Temple and Schur bounds for Fe₅ as a 5-site fragment of the triangular lattice

All 5 sites are Fe³⁺ (s = 5/2). H = Σ J Sᵢ·Sⱼ over 6 bonds (model values, cm⁻¹):
J = 25 on 2–3
J = 22 on 3–5
J = 20 on 1–2, 1–3, 3–4
J = 18 on 2–4
Bound E(S), the lowest energy of total spin S, and find the ground state's spin.

Bounds are rounded outwards (lower ones down, upper ones up), and the squared elements w and the terms of Schur's sum are rounded up. Errors and differences come from the printed numbers.

With S(…) summing spins, H is H₀ = 18 S(1,4)·S₂ + 20 S(1,2,4,5)·S₃ plus V = 2 S₁·S₂ + 5 S₂·S₃ + 2 S₃·S₅. If S(1,4), S(1,2,4) and S(1,2,4,5) have spins a, b and c, H₀ has Kambe's levels ε = −9 a(a+1) + 9 b(b+1) − 10 c(c+1) + 10 S(S+1) − 166.25. Piece by piece,
  2 S₂·S(1,3) ≥ −2×(5/2)×(5 + 1) = −30
  2 S₃·S(2,5) ≥ −2×(5/2)×(5 + 1) = −30
  S₂·S₃ ≥ −(5/2)×(5/2 + 1) = −8.75
Pairs in several pieces get their full J: 2×2 + 1 = 5 on 2–3. So V ≥ −30 − 30 − 8.75 = −68.75.

By Weyl, a sector's nth level is at least its nth ε − 68.75; ρ is this bound for n = 2. Its first Kambe state has ⟨H⟩ = η ≥ E, where each bond of V adds J × projection factors × the dot product of the groups it joins. V's squared elements w to other states follow from 6j symbols, and only nonzero ones are listed. Temple gives E ≥ η − Σw/(ρ − η) if η < ρ. The Schur complement gives E ≥ L if L < ρ and Σ w/(ε − 68.75 − L) ≤ η − L.

S = 7/2, 120 multiplets: (a, b, c) = (5, 7/2, 6) at ε = −557, (5, 5/2, 5) at −500, (5, 9/2, 6) at −476, (4, 7/2, 6) at −467, …
  η = −557 + 2×(1/2)×(−23/2) + 5×(−11/108)×(−35/2) + 2×(5/12)×(−35/2), between −574.172 and −574.171, and ρ = −568.75.
  To (5, 5/2, 5) at −500: w = 5²×975/176 < 138.5
  To (5, 9/2, 6) at −476: w = 5²×15925/5832 < 68.27
  To (4, 7/2, 6) at −467: w = 2²×4 = 16
  To (5, 7/2, 5) at −437: w = (11×5 + 63×2)²×325/513216 < 20.75
  To (5, 9/2, 5) at −356: w = 5²×3185/128304 < 0.6206
  Temple: E ≥ −574.172 − 244.1406/5.421 ≥ −619.21.
  Schur: L = −584.99 works, as 138.5/16.24 + 68.27/40.24 + 16/49.24 + 20.75/79.24 + 0.6206/160.24 ≤ 8.529 + 1.697 + 0.325 + 0.262 + 0.004 = 10.817 ≤ 10.818.

S = 5/2, 111 multiplets: (a, b, c) = (5, 5/2, 5) at ε = −570, (5, 7/2, 5) at −507, (4, 5/2, 5) at −480, (5, 5/2, 4) at −470, …
  η = −570 + 2×(1/2)×(−15) + 5×(−5/14)×(−15) + 2×(1/2)×(−15) = −8025/14, between −573.215 and −573.214, and ρ = −575.75.
  To (5, 7/2, 5) at −507: w = 5²×675/196 < 86.1
  To (4, 5/2, 5) at −480: w = 2²×275/144 < 7.639
  To (5, 5/2, 4) at −470: w = (5×5 + 7×2)²×275/7056 < 59.28
  To (5, 7/2, 4) at −407: w = 5²×25/588 < 1.063
  Temple fails, as η ≥ ρ.
  Schur: L = −584.54 works, as 86.1/8.79 + 7.639/35.79 + 59.28/45.79 + 1.063/108.79 ≤ 9.796 + 0.214 + 1.295 + 0.01 = 11.315 ≤ 11.325.

S = 9/2, 115 multiplets: (a, b, c) = (5, 9/2, 7) at ε = −526, (5, 7/2, 6) at −467, (4, 9/2, 7) at −436, (5, 11/2, 7) at −427, …
  η = −526 + 2×(1/2)×(−7) + 5×(1/22)×(−20) + 2×(5/14)×(−20) = −42491/77, between −551.8312 and −551.8311, and ρ = −535.75.
  To (5, 7/2, 6) at −467: w = 5²×15/2 = 187.5
  To (4, 9/2, 7) at −436: w = 2²×91/16 = 22.75
  To (5, 11/2, 7) at −427: w = 5²×1500/847 < 44.274
  To (5, 9/2, 6) at −386: w = (7×5 − 99×2)²×375/1233232 < 8.0791
  To (5, 11/2, 6) at −287: w = 5²×135/11011 < 0.30652
  Temple: E ≥ −551.8312 − 262.90962/16.0811 ≥ −568.19.
  Schur: L = −560.56 works, as 187.5/24.81 + 22.75/55.81 + 44.274/64.81 + 8.0791/105.81 + 0.30652/204.81 ≤ 7.5575 + 0.4077 + 0.6832 + 0.0764 + 0.0015 = 8.7263 ≤ 8.7288.

S = 3/2, 84 multiplets: (a, b, c) = (5, 5/2, 4) at ε = −520, (4, 3/2, 4) at −475, (5, 7/2, 4) at −457, (5, 5/2, 3) at −440, …
  η = −520 + 2×(1/2)×(−15) + 5×(−5/14)×(−25/2) + 2×(1/2)×(−25/2) = −14705/28, between −525.179 and −525.178, and ρ = −543.75.
  To (5, 7/2, 4) at −457: w = 5²×20625/3136 < 164.5
  To (5, 5/2, 3) at −440: w = (5×5 + 7×2)²×75/1372 < 83.15
  To (4, 5/2, 4) at −430: w = 2²×275/144 < 7.639
  To (5, 7/2, 3) at −377: w = 5²×2025/21952 < 2.307
  Temple fails, as η ≥ ρ.
  Schur: L = −543.76 works, as 164.5/18.01 + 83.15/35.01 + 7.639/45.01 + 2.307/98.01 ≤ 9.134 + 2.376 + 0.17 + 0.024 = 11.704 ≤ 18.581. Only L < ρ stops L from rising, although V doesn't couple the first state to the second.

Diagonalization certifies −577.6246 ≤ E(7/2) ≤ −577.6245. Errors from that upper end, relative to η − E ≈ −574.171 + 577.6245 = 3.4535, with Schur and Ritz keeping the lowest Kambe states exactly:
  Weyl: ≥ −625.75 (1394%)
  Temple: ≥ −619.21 (1204%)
  1 state: ≥ −584.99 (213%), ≤ −574.171 (100%)
  2 states: ≥ −578.93 (38%), ≤ −576.14 (43%)
  3 states: ≥ −578.08 (13%), ≤ −576.98 (19%)
  5 states: ≥ −577.657 (0.94%), ≤ −577.559 (1.9%)
  9 states: ≥ −577.6270 (0.072%), ≤ −577.6165 (0.23%)
  16 states: ≥ −577.6247 (<0.01%), ≤ −577.6239 (0.017%)
Second-order perturbation theory, −574.171 − 138.5/57 − 68.27/81 − 16/90 − 20.75/120 − 0.6206/201 ≈ −577.80, is too low by 5.1% of η − E.

For other spins Weyl gives E(11/2) ≥ −545.75 from (5, 11/2, 8), E(1/2) ≥ −538.75 from (5, 5/2, 3), E(13/2) ≥ −478.75 from (5, 13/2, 9), and no less for the rest. That leaves S = 5/2 and 7/2 open. With every sector diagonalized, E(7/2) ≤ −577.6245 and any other spin has E ≥ −575.908, so 7/2 is lowest, by at least 1.7165 cm⁻¹.